Bosons with frustrated hopping on the Shastry–Sutherland lattice at filling 2/3

Each site of the infinite Shastry–Sutherland lattice (a square lattice with orthogonal diagonals in every second square) holds any number of bosons, n = b†b. A site has 4 square bonds and 1 diagonal bond.
H = Σ_square K_ij + 2 Σ_diagonal K_ij + Σ u_i, with K_ij = b_i†b_j + h.c. and u = 2n(n − 1).
Bound e, the lowest energy per site at mean density ⟨n⟩ = 2/3.

Bounds and percentage ranges are rounded outwards (lower ends down, upper ends up). Gaps and other percentages come from the printed numbers.

Anderson's bound writes H as a sum of overlapping cluster Hamiltonians h, each at least its lowest level. A chemical potential handles the density: replacing u by v = u + 4.17n shifts e by 2.78. Each h conserves N = Σ n, so small N can be diagonalized (levels at or near the minimum are rounded down, to certified floors). For the tail of large N, h is bounded by a sum of one-site floors, since ±K_ij ≤ n_i + n_j.
A square bond has h = K₁₂ + (1/6)(v₁ + v₂). On |0, 2⟩, |1, 1⟩, |2, 0⟩ it is [617/300, √2, 0; √2, 1.39, √2; 0, √2, 617/300]. For N = 0…2 the lowest levels are 0, −0.3051, −0.3043. For whole n the floor is (1/3)n² − (383/600)n ≥ 0.36n − 0.665 on each end, so h ≥ 0.36N − 1.33, which is at least −0.25 from N = 3 on.
A diagonal bond has 2 times the h of a square bond.
So e ≥ −2.78 + 2 × (−0.3051) + 1/2 × (−0.6102) ≥ −3.696.

For the star of bonds around a site, let h be 0.57u + 2.02n at the centre, plus the mean of 0.29u + 1.51n + 2K over its 4 square neighbours, plus 0.14u + 0.75n + K for its diagonal neighbour. For N = 0…7 the lowest levels are 0, −0.327, −0.514, −0.5993, −0.5999, −0.524, −0.376, −0.158, and none is below 0.127 from there to N = 11. For whole n the floor is 1.14n² − 2.12n ≥ 0.3n − 1.28 on the centre, 0.145n² − 0.2675n ≥ 0.3n − 0.555 on each of 4 tips and 0.28n² − 0.53n ≥ 0.3n − 0.55 on one tip, so h ≥ 0.3N − 4.05, which is at least −0.45 from N = 12 on. The stars add up to H with u replaced by u + 4.28n, so e ≥ −214/75 − 0.5999 ≥ −3.454.

Trial states bound e from above. The best Gutzwiller product of one-site states that was found has probabilities P(0), P(1), … ≈ 0.429, 0.480, 0.086, 0.005, <0.001, … with |⟨b⟩| = 0.78; its phases are optimized over a 12-site cell. From its unrounded amplitudes, on-site energy 0.4042 and hopping −1.8148 give e ≤ −1.410. Products of clusters of 2 sites, holding all the diagonal bonds, give −1.432. Those of 4 sites, holding 1/4 of the square bonds and all the diagonal bonds, give −1.439.

In the table, a cluster's bonds first have equal weights within a class, each with its share of its ends. Then each u, n and bond gets its own weight. The chemical potential is optimized for every entry. Sectors up to the listed N (lower for a row's smaller clusters) are certified one by one. A star's rim is the bonds among its tips. An asterisk means that the tail's floor is reached, so a higher N could do better. Gaps from the reweighted bounds to −1.439 are relative to T = 1.80, the size of the hopping energy in the cluster product.
clusters | sites | N ≤ | states in the largest sector | e ≥ (equal) | e ≥ (reweighted) | gap | seconds
bonds | 2, 2 | 24 | 25 | −3.695 | −3.695 | 125% | 0.3
pairs of adjacent bonds of one class + diagonal bonds | 3, 2 | 5 | 21 | −3.646 | −3.639 | 122% | 0.1
triangles | 3 | 8 | 45 | −1.667 | −1.667 | 13% | 0.2
4-rings + diagonal bonds | 4, 2 | 7 | 120 | −3.583 | −3.552 | 117% | 0.2
two triangles on one bond | 4 | 13 | 560 | −1.627 | −1.609 | 9.4% | 1
stars | 6 | 11 | 4368 | −3.455 | −3.454 | 112% | 37
stars with their rims | 6 | 11 | 4368 | −2.667* | −2.667* | 68% | 35

Once averaged over the lattice's symmetries, a state has the same ⟨n⟩, ⟨u⟩ and ⟨K⟩ throughout each class, and reweighting exploits that. The optimum of the equally weighted two triangles on one bond has these uncertified averages:
part | averages | its best share of the class's u or K
α: 2 sites of degree 3 | ⟨n⟩ = 0.69, ⟨u⟩ = 0.245 | 0.55
β: 2 sites of degree 2 | ⟨n⟩ = 0.61, ⟨u⟩ = 0.266 | 0.45
4 square bonds α–β | ⟨K⟩ = −0.59 | 1.00
1 diagonal bond α–α | ⟨K⟩ = −0.69 | 1.00
After reweighting, ⟨u⟩ = 0.268 on sites, ⟨K⟩ = −0.60 on square bonds and ⟨K⟩ = −0.68 on diagonal bonds. Leaving the weights of n or of u unoptimized gives −1.626 or −1.624. With all weights free, also making equivalent sites agree on every P(n) up to n = 4 gives −1.608. At the reweighted optimum (−1.609) the 4-site cluster has N = 2 and 3 with weights 0.33 and 0.67, and P(n) ≈ 0.397, 0.543, 0.057, 0.003, <0.001, … on a site of degree 3, against 0.420, 0.497, 0.079, 0.004, <0.001, … in the cluster product. Thus −1.608 ≤ e ≤ −1.439, and the Gutzwiller bound is too high by 1.6% to 11% of T.

With the hopping scaled by s, using reweighted two triangles on one bond:
s | e ≥ | Gutzwiller e ≤ | its largest |⟨b⟩|
1/4 | −0.304 | −0.219 | 0.61
1/2 | −0.704 | −0.556 | 0.72
3/4 | −1.146 | −0.967 | 0.76
5/4 | −2.082 | −1.871 | 0.79
3/2 | −2.563 | −2.341 | 0.80
2 | −3.535 | −3.300 | 0.80
As e is concave in s, the true hopping energy at s = 1 is at least (−3.535 + 1.439)/1 = −2.096 and at most (−1.439 + 0.304)/0.75 < −1.513.